Three lower bounds compared for a linear rotor in an axial field

(a) A linear rotor has H = L² + V with V = −cos θ + (1/4) cos²θ, in units of its rotational constant. E₀ is its lowest energy with L_z = 1. Bound E₀ by a solvable potential, by a factorization and by Temple's inequality.
(b) As in (a), with V = −cos θ + (1/2) cos²θ.
(c) As in (a), with V = −cos θ + 2 cos²θ.

Bounds are rounded outwards (lower ones down, upper ones up), and energy variances are rounded up. Gaps, percentages and ratios of misses come from the rounded numbers as printed.

(a) Writing ψ = f(θ) sin θ e^(iϕ) turns H into −∇² + V on f, where ∇²f = f″ + 3f′ cot θ, with weight sin³θ, and V gains the constant 2. With c = cos θ ∈ [−1, 1] and the constant 2 included, V = c²/4 − c + 2.

Without V, level n is n(n + 3). Since
  V − 5/4 = c²/4 − c + 3/4 = (1 − c)(3/4 − c/4) ≥ 0
min–max gives E₀ ≥ 5/4.

For real W(θ), integrating ‖f′ + Wf‖² by parts gives H = A†A + U, with A = d/dθ + W and U = V + div W − W², where div W = W′ + 3W cot θ. As A†A ≥ 0, E₀ ≥ inf U, and a number lies under U if the difference can be written with no negative term. With W = a sin θ, U = (a² + 1/4)c² + (4a − 1)c + 2 − a², and inf U is largest near a = 0.233. For W = (1/4) sin θ,
  div W = c and W² = 1/16 − c²/16
  U = 5c²/16 + 31/16
  U − 31/16 = 5c²/16 ≥ 0
so E₀ ≥ 31/16 = 1.9375.

Let E₁ be the next level in this sector. Without V, level n is n(n + 3). Since
  V − 5/4 = c²/4 − c + 3/4 = (1 − c)(3/4 − c/4) ≥ 0
min–max gives E₁ ≥ 4 + 5/4 = 21/4. If E₁ ≥ ρ, then (H − E₀)(H − ρ) ≥ 0, so a state of mean energy η < ρ and variance σ² gives Temple's bounds η − σ²/(ρ − η) ≤ E₀ ≤ η.

For f = 1 + c/4, (H − 2)f = c³/16. Averaging over the normalized measure, ⟨cⁿ⁺²⟩/⟨cⁿ⟩ = (n + 1)/(n + 5) and odd moments vanish, so ⟨c²⟩ = 1/5, ⟨c⁴⟩ = 3/35 and ⟨c⁶⟩ = 1/21. Then
  ‖f‖² = ⟨c²/16 + c/2 + 1⟩ = 1/80 + 1 = 81/80
  (f, (H − 2)f) = ⟨c⁴/64 + c³/16⟩ = 3/2240
  ‖(H − 2)f‖² = ⟨c⁶/256⟩ = 1/5376
so η = 2 + (3/2240)/(81/80) = 1513/756 and σ² = (1/5376)/(81/80) − (1/756)² = 13/71442. Thus E₀ ≥ 1513/756 − (13/71442)/(21/4 − 1513/756) = 11059/5526 > 2.001266.

So 2.001266 ≤ E₀ ≤ 2.001323, a gap of 0.0021% of the height above the bottom of the well (2.75). Numerically (uncertified) E₀ ≈ 2.0012866. On the same scale the lower bounds 1.250000, 1.937500 and 2.001266 miss it by 27%, 2.3% and 0.00075%, and the upper by 0.0013%. Here Temple's inequality comes 0.0637866/0.0000206 ≈ 3096 times closer than the factorization.

(b) With c = cos θ ∈ [−1, 1] and the constant 2 included, V = c²/2 − c + 2.

Without V, level n is n(n + 3). Since
  V − 3/2 = c²/2 − c + 1/2 = (1/2)(1 − c)² ≥ 0
min–max gives E₀ ≥ 3/2.

With W = a sin θ, U = (a² + 1/2)c² + (4a − 1)c + 2 − a², and inf U is largest near a = 0.220. For W = (1/4) sin θ,
  div W = c and W² = 1/16 − c²/16
  U = 9c²/16 + 31/16
  U − 31/16 = 9c²/16 ≥ 0
so E₀ ≥ 31/16 = 1.9375.

Without V, level n is n(n + 3). Since
  V − 3/2 = c²/2 − c + 1/2 = (1/2)(1 − c)² ≥ 0
min–max gives E₁ ≥ 4 + 3/2 = 11/2.

For f = 1 + c/4, (H − 2)f = c³/8 + c²/4. Averaging over the normalized measure, ⟨cⁿ⁺²⟩/⟨cⁿ⟩ = (n + 1)/(n + 5) and odd moments vanish, so ⟨c²⟩ = 1/5, ⟨c⁴⟩ = 3/35 and ⟨c⁶⟩ = 1/21. Then
  ‖f‖² = ⟨c²/16 + c/2 + 1⟩ = 1/80 + 1 = 81/80
  (f, (H − 2)f) = ⟨c⁴/32 + 3c³/16 + c²/4⟩ = 3/1120 + 1/20 = 59/1120
  ‖(H − 2)f‖² = ⟨c⁶/64 + c⁵/16 + c⁴/16⟩ = 1/1344 + 3/560 = 41/6720
so η = 2 + (59/1120)/(81/80) = 2327/1134 and σ² = (41/6720)/(81/80) − (59/1134)² < 0.00332. Thus E₀ ≥ 2327/1134 − 0.00332/(11/2 − 2327/1134) > 2.05106.

So 2.05106 ≤ E₀ ≤ 2.05203, a gap of 0.038% of the height above the bottom of the well (2.55). Numerically (uncertified) E₀ ≈ 2.051636. On the same scale the lower bounds 1.50000, 1.93750 and 2.05106 miss it by 22%, 4.5% and 0.023%, and the upper by 0.015%. Here Temple's inequality comes 0.114136/0.000576 ≈ 198 times closer than the factorization.

(c) With c = cos θ ∈ [−1, 1] and the constant 2 included, V = 2c² − c + 2.

Without V, level n is n(n + 3). Since
  V − 15/8 = 2c² − c + 1/8 = 2(c − 1/4)² ≥ 0
min–max gives E₀ ≥ 15/8.

With W = (bc + a) sin θ, U = b²c⁴ + 2abc³ + (a² − b² + 5b + 2)c² + (−2ab + 4a − 1)c − a² − b + 2, and inf U is largest near a = 0.215 and b = −0.379. For W = (17/80 − 3c/8) sin θ,
  div W = −15c²/8 + 17c/20 + 3/8 and W² = −9c⁴/64 + 51c³/320 + 611c²/6400 − 51c/320 + 289/6400
  U = 9c⁴/64 − 51c³/320 + 189c²/6400 + 3c/320 + 14911/6400
  U − 2329/1000 = (c + 1/10)²[(9/64)(c − 2/3)² + 1/1280] + (3/1280)(c − 3/10)² ≥ 0
so E₀ ≥ 2329/1000 = 2.329.

Without V, level n is n(n + 3). Since
  V − 15/8 = 2c² − c + 1/8 = 2(c − 1/4)² ≥ 0
min–max gives E₁ ≥ 4 + 15/8 = 47/8.

For f = 1 + c/5 − 3c²/20, (H − 2)f = −3c⁴/10 + 11c³/20 + 3c²/10 − c/5 + 3/10. Averaging over the normalized measure, ⟨cⁿ⁺²⟩/⟨cⁿ⟩ = (n + 1)/(n + 5) and odd moments vanish, so ⟨c²⟩ = 1/5, ⟨c⁴⟩ = 3/35, ⟨c⁶⟩ = 1/21 and ⟨c⁸⟩ = 1/33. Then
  ‖f‖² = ⟨9c⁴/400 − 3c³/50 − 13c²/50 + 2c/5 + 1⟩ = 27/14000 − 13/250 + 1 = 13299/14000
  (f, (H − 2)f) = ⟨9c⁶/200 − 57c⁵/400 − 47c⁴/200 + 16c³/25 + 43c²/200 − 7c/50 + 3/10⟩ = 3/1400 − 141/7000 + 43/1000 + 3/10 = 13/40
  ‖(H − 2)f‖² = ⟨9c⁸/100 − 33c⁷/100 + 49c⁶/400 + 9c⁵/20 − 31c⁴/100 + 21c³/100 + 11c²/50 − 3c/25 + 9/100⟩ = 3/1100 + 7/1200 − 93/3500 + 11/250 + 9/100 = 53587/462000
so η = 2 + (13/40)/(13299/14000) = 2396/1023 and σ² = (53587/462000)/(13299/14000) − (350/1023)² < 0.00505. Thus E₀ ≥ 2396/1023 − 0.00505/(47/8 − 2396/1023) > 2.34070.

So 2.34070 ≤ E₀ ≤ 2.34214, a gap of 0.058% of the height above the bottom of the well (2.47). Numerically (uncertified) E₀ ≈ 2.341772. On the same scale the lower bounds 1.87500, 2.32900 and 2.34070 miss it by 19%, 0.52% and 0.043%, and the upper by 0.015%. Here Temple's inequality comes 0.012772/0.001072 ≈ 12 times closer than the factorization.